Cutting a C₂₃H₁₇ radical with four hexagons into fragments: lower bounds in the Hubbard model

The molecule is C₂₃H₁₇, with the SMILES [CH](c1cccc(-c2ccccc2)c1)c1ccc2ccccc2c1. Its 23 carbons, numbered in that order, have one π orbital each, and the 26 bonds are 1–2–…–12, 14–15–…–23, 1–14, 2–13, 6–13, 7–12, 14–23 and 17–22. The Hamiltonian is H = −t Σ hᵢⱼ + U Σ nᵢ↑nᵢ↓, where hᵢⱼ = Σσ (c†ᵢσ cⱼσ + h.c.) hops along a bond. Here t = 1 and U = 2, so energies are in units of t.

We bound E₀, the lowest energy of this finite lattice model with 23 π electrons, using interacting pieces of at most six atoms.

Bounds are rounded outwards (lower ones down, upper ones up), unless marked “about”. Gaps and percentages come from the printed numbers.

From above, the best determinant found gives −20.066 and a matrix-product state of bond dimension 300 gives E₀ ≤ −21.488, with a hopping energy of −29.8. For a lower bound, put xᵢ = nᵢ − 1 and qᵢ = xᵢ²/2. Since Σxᵢ = 0, the on-site terms equal 2Σqᵢ. If H is cut into pieces, E₀ is at least the sum of their lowest eigenvalues, each taken over all electron numbers N and spins S (Anderson's bound).

Start with the bonds. Each term is shared equally among those of the 26 pieces that contain it. Like pieces share a row.

piece | how many | N, S | energy ≥
−h₁₂ + q₁ + (2/3)q₂ | 14 | 2, 0 | −1.6263
−h₃₄ + q₃ + q₄ | 10 | 2, 0 | −1.5616
−h₆₇ + (2/3)(q₆ + q₇) | 2 | 2, 0 | −1.6943

So E₀ ≥ −14×1.6263 − 10×1.5616 − 2×1.6943 = −41.7728.

The next table tunes the shares, then adds a free-electron piece that spans the whole graph (its minimum is −Σ|one-electron levels|), and then lets overlapping pieces trade terms Sᵢ·Sⱼ, xᵢxⱼ and longer hops that cancel in the sum. A linking piece is a bond that those rings miss, with its neighbours if that makes at most six.

pieces | how many | atoms in each | equal | tuned | free piece | trades | gap/hopping energy | seconds
bonds | 26 | 2 | −41.78 | −41.76 | −28.68 | −28.68 | 24% | 4.5
stars (an atom and its neighbours) | 23 | 3–4 | −26.49 | −24.33 | −24.26 | −24.13 | 8.9% | 5.7
connected triples | 35 | 3 | −28.53 | −27.05 | −25.20 | −25.12 | 12% | 8.6
hexagons with linking pieces | 7 | 5–6 | −24.75 | −23.72 | −23.31 | −22.85 | 4.6% | 17
connected sets of four | 52 | 4 | −28.77 | −23.98 | −23.92 | −22.98 | 5.0% | 57
bonds with all their neighbours | 26 | 4–6 | −26.50 | −23.72 | −23.67 | −22.41 | 3.1% | 49

For the bonds with all their neighbours, the three steps remove 55%, 1% and 25% of the equal shares' gap. Without the free piece, the tuned bonds do worse than simply dropping U, which gives about −31.38.

Here is a whole certificate on the hexagons with linking pieces, with the shares from the column “free piece” rounded. A piece's slack is its mean in the trial state less its bound.

piece | copies | N, S | energy ≥ | slack
−0.75(h₁₂ + h₂,₁₃) − 0.1h₁,₁₄ − 0.6h₂₃ + q₁ + 2.25q₂ + 0.1q₃ + 0.55q₁₃ − 0.1q₁₄ | 1 | 5, 1/2 | −1.820 | 0.202
−0.05h₁₂ − 0.65h₁,₁₄ − 0.5(h₁₄,₁₅ + h₁₄,₂₃) + q₁ − 0.1q₂ + 2.25q₁₄ + 0.1q₁₅ + 0.2q₂₃ | 1 | 4, 1 or 6, 1 | −1.332 | 0.184
−0.25h₂₃ − (h₃₄ + h₄₅) − 0.4h₅₆ − 0.15h₆,₁₃ − 0.15q₂ + 1.9q₃ + 2q₄ + 2.15q₅ + 0.25q₆ + 0.45q₁₃ | 1 | 6, 0 | −2.405 | 0.135
−0.45h₅₆ − 0.8h₆₇ − 0.65h₆,₁₃ − 0.5(h₇₈ + h₇,₁₂) − 0.15q₅ + 1.75q₆ + 1.9q₇ + q₁₃ | 1 | tie, 5 to 7 electrons | −2.446 | 0.241
−0.4(h₇₈ + h₇,₁₂) − 0.95(h₈₉ + h₁₁,₁₂) − (h₉,₁₀ + h₁₀,₁₁) + 0.1q₇ + 2(q₈ + q₉ + q₁₀ + q₁₁ + q₁₂) | 1 | 6, 0 | −4.148 | 0.095
−0.25(h₁₄,₁₅ + h₁₄,₂₃ + h₁₇,₂₂) − 0.8h₁₅,₁₆ − 0.55h₁₆,₁₇ − 0.4h₂₂,₂₃ − 0.15q₁₄ + 1.9q₁₅ + 2q₁₆ + 1.3q₁₇ + 1.1q₂₂ + 1.8q₂₃ | 1 | 6, 0 | −1.875 | 0.400
−0.5h₁₇,₁₈ − 0.1h₁₇,₂₂ − 0.85h₁₈,₁₉ − h₁₉,₂₀ − 0.95h₂₀,₂₁ − 0.45h₂₁,₂₂ + 0.7q₁₇ + 2(q₁₈ + q₁₉ + q₂₀ + q₂₁) + 0.9q₂₂ | 1 | 6, 0 | −3.180 | 0.227
−0.2(h₁₂ + h₆₇ + h₆,₁₃ + h₁₅,₁₆) − 0.25(h₁,₁₄ + h₂,₁₃ + h₁₄,₁₅ + h₁₄,₂₃) − 0.15(h₂₃ + h₅₆ + h₁₈,₁₉) − 0.1(h₇₈ + h₇,₁₂) − 0.05(h₈₉ + h₁₁,₁₂ + h₂₀,₂₁) − 0.45h₁₆,₁₇ − 0.5h₁₇,₁₈ − 0.65h₁₇,₂₂ − 0.55h₂₁,₂₂ − 0.6h₂₂,₂₃ | 1 | free | −6.148 | 0.381

So E₀ ≥ −1.820 − 1.332 − 2.405 − 2.446 − 4.148 − 1.875 − 3.180 − 6.148 = −23.354. The slacks add up to 1.865, which is this certificate's gap up to rounding, and 21% of that lies in the piece on {14, 15, 16, 17, 22, 23}. The best entry in the table of all the cuts gives −22.41 ≤ E₀ ≤ −21.488.